CH₃ torsion in methoxymethanol: the A–E splitting

The CH₃ group of methoxymethanol (SMILES COCO), with the dihedrals O–C–O–C near 65° and O–C–O–H near 65°, turns about its C–O bond. In cm⁻¹, on 2π-periodic functions,

H = −5.57 d²/dφ² + V, V = 598(1 − cos 3φ)/2 − 15(1 − cos 6φ)/2.

V was fitted to MP2/def2-TZVP energies along a relaxed scan, and F = 5.57 comes from the reduced moment of inertia; the rounded numbers define H.

H mixes the waves exp(imφ) only within a class of m modulo 3. Let E_A and E_E be the lowest levels for m ≡ 0 and m ≡ 1, and bound δ = E_E − E_A. All claims are about this model, not about experiment.

Bounds, including derived ones, are rounded outwards (lower ones down, upper ones up). Widths, ratios and the difference of two Ritz values come from the printed numbers.

With c = cos 3φ, V = 284 − 299c + 15c² ≥ 0. The positive function exp(bc) has local energy Hψ/ψ = V + 50.13(bc − b²(1 − c²)). At b = 1.5 that is 171.2075 − 223.805c + 127.7925c², least at c = 0.876, so by Barta's inequality both levels are at least 73.21.

In plane waves the diagonal is 5.57m² + 291.5, and m is coupled to m ± 3 by −149.5 and to m ± 6 by 3.75. For E_E keep the 5 waves m = −5, −2, 1, 4, 7, whose diagonal entries are 430.75, 313.78, 297.07, 380.62, 564.43. The lowest eigenvector of this block is about (0.242, 0.581, 0.666, 0.384, 0.114), and gives E_E ≤ 82.53.

Since V ≥ 0 and E_E ≤ 82.6, on the omitted waves H − E_E is at least the diagonal matrix 5.57m² − 82.6, which is 273.88 at m = −8, 474.4 at m = 10, 591.37 at m = −11 and 858.73 at m = 13, and larger beyond. Eliminating them (a Schur complement) therefore takes at most Σₘ H_am H_mb/(5.57m² − 82.6) from the block, as a matrix in a and b. The corners lose 149.5²/273.88 + 3.75²/591.37 = 81.630 at m = −5 and 149.5²/474.4 + 3.75²/858.73 = 47.129 at m = 7; the off-diagonal entries beside them lose −2.05 and −1.18, and the diagonal loses 0.0513 at m = −2 and 0.0296 at m = 4. With 76.47 subtracted from its diagonal, the lowered block has the positive pivots 272.7, 157.5, 82.48, 45.63, 0.71. So E_E ≥ 76.47.

Keeping more waves of least |m| in each class gives:

waves | E_A | E_E | δ | width/final δ | time
1 | ≤ 291.5 | ≤ 297.1 | no bound | – | <1 ms
3 | [−22, 106] | [−445, 109] | [−551, 131] | 420000 | 6 ms
5 | [78.15, 81.68] | [76.47, 82.53] | [−5.3, 4.4] | 5900 | 20 ms
7 | [79.767, 79.844] | [79.73, 79.90] | [−0.12, 0.14] | 160 | 30 ms
9 | [79.78982, 79.79052] | [79.7911, 79.7931] | [0.0005, 0.0033] | 1.7 | 40 ms
11 | [79.7899597, 79.7899622] | [79.7915934, 79.7916025] | [0.001631, 0.001643] | 0.0073 | 60 ms
13 | [79.789960081, 79.789960085] | [79.791594865, 79.791594881] | [0.001634780, 0.001634800] | 1.2×10⁻⁵ | 80 ms

With 1 wave the omitted floor, 50.13 at |m| = 3, is not above the rounded upper bound 291.5, so E_A has no Schur bound. Barta's bound misses E_A by 6.6, or 4000 times δ, and the Schur bound overtakes it with 5 waves. The two levels' brackets separate with 9 waves. The difference of two Ritz values is no bound: with 7 waves it is 0.056. For methoxymethanol the splitting is 49.009 to 49.011 MHz, 0.000293 of the free rotor's value 5.57 cm⁻¹.

Changing one thing at a time:

change | waves | E_A | δ | lower end/0.001634780
CD₃ (F = 2.96) | 17 | [58.660, 58.661] | [9.075×10⁻⁶, 9.076×10⁻⁶] | 0.00555
CT₃ (F = 2.09) | 19 | [49.462, 49.463] | [2.424×10⁻⁷, 2.425×10⁻⁷] | 0.000148
cos 6φ term dropped | 15 | [83.308, 83.309] | [0.00143872, 0.00143873] | 0.880
coefficient 598 lowered to 510 | 13 | [72.928, 72.929] | [0.004162, 0.004163] | 2.55
coefficient 598 raised to 690 | 15 | [86.416, 86.417] | [0.0006543, 0.0006544] | 0.400

Without the term in cos 6φ H is Mathieu's operator with q = 598/50.13 ≈ 11.9290. The deep-well formula 300.78·√(2/π)·q^(3/4)·exp(−4√q) gives 0.001541, which is 1.07 times the certified 0.00143872.

Gaps and ratios use the printed bounds unless stated. Intermediate decimals and uncertified values are each rounded from full precision. The final splitting is the row with 13 waves.